A lower bound from overlapping impurity models for an acyclic C₁₄H₁₆ non-Kekulé diradical in the Hubbard model

The molecule is C₁₄H₁₆, with the SMILES [CH2]C(=C)C(=C)C(=C)C(C=C)=C([CH2])C=C. Its 14 carbons, numbered in that order, have one π orbital each, and the 13 bonds are 1–2–3, 4–5, 6–7, 8–9–10, 11–12, 13–14, 2–4, 4–6, 6–8, 8–11 and 11–13. The Hamiltonian is H = −t Σ hᵢⱼ + U Σ nᵢ↑nᵢ↓, where hᵢⱼ = Σσ (c†ᵢσ cⱼσ + h.c.) hops along a bond. Here t = 1 and U = 2, so energies are in units of t.

We bound E₀, the lowest energy of this finite lattice model with 14 π electrons, by writing H as small impurity models plus free electrons.

Bounds are rounded outwards (lower ones down, upper ones up). Gaps and their percentages come from the printed numbers.

The Hückel levels are ±2.296, ±1.909, ±1.414, ±1.123, ±0.695, ±0.585 and 0 (twice), so 14 free electrons leave an open shell, with two in the two orbitals at 0. The best determinant found, with Sᶻ = 1, gives −9.753 and a matrix-product state of bond dimension 320 gives E₀ ≤ −10.628. The difference, 0.875, serves as the correlation energy.

Let P be the spin-summed density matrix of free electrons at a temperature τ. For τ = 0.3, the best of seven tried for single atoms, the chemical potential is 0.00 and the occupations, each rounded from its full value, are over 1.99 (×2), 1.98, 1.95, 1.82, 1.75, 1.00 (×2), 0.25, 0.18, 0.05, 0.02 and under 0.01 (×2). In P, atom i is tied to just one other orbital, its bath fᵢ ∝ Σ Pᵢⱼcⱼ over j ≠ i. Since 2n↑n↓ = (n − 1)² + (n − 1), we take from H, for each atom, the two-orbital piece (nᵢ − 1)² − vΣσ(c†ᵢσfᵢσ + h.c.), with fᵢ normalized. What remains has no interaction, and the lowest energies of all the parts add up to a lower bound, although the fᵢ overlap. A piece's lowest energy is 0.5 − √(0.25 + 4v²). Below, fᵢ is row i of 100P, rounded and without its smallest entries, for the first of the equivalent atoms; v is tuned; and the slack is the piece's mean in the symmetry-averaged trial state less its bound.

atoms | fᵢ ∝ | v | energy ≥ | slack
1, 3 | 63c₂ − 18c₅ − 7c₆ | 0.2 | −0.1404 | 0.098
2 | 63c₁ + 63c₃ + 38c₄ − 7c₇ − 4c₈ | 0.9 | −1.3682 | 0.067
4 | 74c₅ + 42c₆ + 38c₂ − 6c₉ − 5c₁₁ | 0.53 | −0.6721 | 0.053
5 | 74c₄ − 21c₇ − 18c₁ − 18c₃ − 11c₈ + 5c₁₀ + 4c₁₂ | 0.23 | −0.1795 | 0.062
6 | 70c₇ + 46c₈ + 42c₄ − 13c₁₀ − 11c₁₂ − 7c₁ − 7c₃ − 5c₁₃ | 0.61 | −0.8185 | 0.057
7 | 70c₆ − 21c₅ − 13c₉ − 11c₁₁ − 7c₂ + 5c₁₄ | 0.24 | −0.1932 | 0.085
8 | 52c₉ + 46c₆ + 46c₁₁ − 13c₁₄ − 11c₅ − 4c₂ | 0.35 | −0.3603 | 0.140
9 | 78c₁₀ + 52c₈ − 13c₇ − 13c₁₂ − 6c₄ − 6c₁₃ | 0.75 | −1.0812 | 0.047
10 | 78c₉ − 13c₆ − 13c₁₁ + 6c₁₄ + 5c₅ | 0.25 | −0.2072 | 0.081
11 | 69c₁₂ + 46c₈ + 45c₁₃ − 13c₁₀ − 11c₇ − 5c₄ | 0.54 | −0.6902 | 0.059
12 | 69c₁₁ − 24c₁₄ − 13c₉ − 11c₆ + 4c₅ | 0.24 | −0.1932 | 0.084
13 | 81c₁₄ + 45c₁₁ − 6c₉ − 5c₆ | 0.52 | −0.6540 | 0.032
14 | 81c₁₃ − 24c₁₂ − 13c₈ + 6c₁₀ + 5c₇ | 0.29 | −0.2658 | 0.037

The 14 pieces add up to at least −6.9642. H's one-body matrix less theirs has eigenvalues e = ±1.2211, ±0.7563, ±0.3558, ±0.1272, ±0.0030, ±0.0013 and 0 (twice), and the remainder is Σ e(n − 1) over those orbitals. With 14 electrons Σ e(n − 1) is at least −4.930, so E₀ ≥ −4.93 − 6.9642 = −11.8942. The 14 pieces' slacks add up to 1.000, which is 79% of the 1.2662 between this and the upper bound.

With P unrounded, τ sets how far the baths reach. A piece can also be a bond with its baths (orthogonalized to it and each other), any one-body terms and tuned shares of U. Each bound is found and verified in about 0.2 s for atoms and 0.9 s for bonds, and gaps are shares of the correlation energy.

τ | neighbours' share of Σ Pᵢⱼ², i ≠ j | E₀ ≥ from 14 atoms | gap | E₀ ≥ from 13 bonds | gap
0.1 | 90% | −11.999 | 157% | −11.004 | 43%
0.2 | 92% | −11.934 | 149% | −11.006 | 43%
0.3 | 94% | −11.862 | 141% | −11.003 | 43%
0.5 | 97% | −11.870 | 142% | −10.983 | 41%
0.7 | 98% | −11.972 | 154% | −10.973 | 39%
1 | 99% | −12.136 | 172% | −10.994 | 42%
2 | 99.9% | −12.387 | 201% | −11.086 | 52%

Without baths, the bounds and gaps are −16.043 (619%) for atoms, −13.839 (367%) for bonds, −12.284 (189%) for triples and −11.184 (64%) for connected sets of four. At best, −10.973 ≤ E₀ ≤ −10.628. At other U, the best of those temperatures give:

U | best determinant | E₀ ≤ | τ | E₀ ≥ from atoms | gap | τ | E₀ ≥ from bonds | gap
1 | −12.767 | −13.036 | 0.2 | −13.670 | 236% | 0.1 | −13.202 | 62%
4 | −5.989 | −7.323 | 1 | −9.165 | 138% | 1 | −7.801 | 36%
8 | −3.184 | −4.207 | 2 | −5.864 | 162% | 2 | −4.613 | 40%